How much frustration a ferromagnet on a six-coordinated trigonal net survives, J = (−1, J₂, −1)

Spins 1/2 sit on an infinite six-coordinated trigonal net. Its 3D cell has six sites (A1 to A6), and A3(0,0,1) is A3 shifted by (0,0,1) cells. Each cell's 18 bonds form three symmetry classes:
class 1, J₁ = −1: A1–A3, A1–A3(0,0,1), A2–A6, A2–A6(0,−1,0), A4–A5, A4–A5(−1,0,0) (making chains)
class 2, J₂ > 0: A1–A2, A1–A2(−1,0,0), A3–A4, A3–A4(0,−1,0), A5–A6, A5–A6(0,0,−1) (making chains)
class 3, J₃ = −1: A1–A2(0,0,−1), A1–A2(−1,−1,0), A3–A4(0,0,−1), A3–A4(−1,−1,0), A5–A6(0,−1,0), A5–A6(1,0,−1) (making chains)
H = Σ J Sᵢ·Sⱼ counts each bond once, with ħ = 1. Bound J₂*, the largest J₂ at which the fully polarized state is a ground state.

Bounds are rounded outwards (lower ones down, upper ones up), and a tiny safety margin can shift even round values. Gaps come from the printed bounds.

Let p₁, p₂, p₃ average the singlet projector Π = 1/4 − S·S by class. A cell's energy exceeds the polarized state's by 6p₁ − 6J₂p₂ + 6p₃. Three spins obey aΠ₁₂ + bΠ₂₃ ≥ Π₁₃/(1/a + 1/b) for a, b > 0, like conductances in series. The path A1–A3(0,0,1)–A1(0,0,1)–A2 spans a class-2 bond. Sharing each ferromagnetic coupling among that path's symmetry copies gives 1/2 to each of its two class-1 bonds and 1 to its one class-3 bond. So J₂* ≥ 1/(2 × 2 + 1) = 1/5.

To test magnons of long wavelength, tilt the spins by small angles proportional to u = 0, 2, −1, 2, 5, 0 on A1, A2, A3, A4, A5, A6, growing by 6, −4 and 2 per cell along the axes. A bond's Π is then proportional to (Δu)², and by class Σ(Δu)² is 2 × 1² + 2 × 2² + 2 × 3² = 28, 2² + 3² + 4² + 5² + 2 × 7² = 152 and 4 × 1² = 4. So J₂* ≤ (28 + 4)/152 = 4/19 < 0.211.

This optimized state lies below the polarized one for J₂ over its entry, by interval arithmetic.
state | J₂* ≤
one magnon, with Bloch phases (0°, 1°, 1°) per cell | 0.209
A search for compact bound states of two, three or four magnons found none that beats one magnon.

Spread the coefficients of 6p₁ − 6J₂p₂ + 6p₃ over a cluster to make an operator W, perhaps with added terms whose weights cancel over equivalent places. If W ≥ 0, then summing its symmetry copies shows that no state lies below the polarized one, so J₂* ≥ J₂. Here are three of 50 clusters tried with tuned weights, each the best trade-off of bound and simplicity in its size range:
I, a class-2 bond with four of its ten neighbours: A1, A2, A3(0,0,1), A1(0,0,1), A6(0,−1,0), A2(0,0,−1)
II, A1 with five of its six neighbours and two further sites: A1, A3(0,0,1), A3, A2(−1,0,0), A2(0,0,−1), A2(−1,−1,0), A6(−1,−1,0), A4
III, a hexagon with five of its 22 neighbours: A1, A2, A6, A5, A4, A3, A3(0,0,1), A6(0,0,−1), A2(0,0,−1), A5(−1,0,0), A1(0,0,1)
The table has the best J₂ at which a search by Newton's method certified each, to 0.001, with the number of free weights in brackets.
cluster | sites | equal weights | tuned weights | added pair terms | added four-site terms | gap relative to 0.209 | seconds
I | 6 | 0.124 | 0.199 (3) | none free | none free | 4.8% | 0.1
II | 8 | 0.181 | 0.199 (6) | 0.204 (12) | 0.204 (15) | 2.4% | 0.3
III | 11 | 0.106 | 0.201 (12) | 0.208 (30) | not run | 0.48% | 2

At J₂ = 0.2, number the sites of III from 1 to 11 and share out these weights evenly:
Π, class 1, total 6: 0.98 over 1–6; 2.12 over 1–7; 0.1 over 2–3; 0.79 over 4–5; 0.7 over 5–10; 1.24 over 7–11; 0.07 over 8–9
Π, class 2, total −1.2: −0.47 over 1–2; −0.04 over 3–4; −0.29 over 4–8; −0.4 over 5–6
Π, class 3, total 6: 0.11 over 1–9; 2.56 over 2–11; 1.89 over 5–7; 1.44 over 8–10
Interval Cholesky factorization proves W ≥ 0.00063 outside the polarized multiplet, where it vanishes, so J₂* ≥ 0.2. The table's 0.201 comes from a separate certificate at that J₂, with the weights tuned to seven decimals.

The best lower bound is the table's entry for III with added pair terms, whose certificate isn't printed. So 0.208 ≤ J₂* ≤ 0.209. The two sides are only 0.001 apart.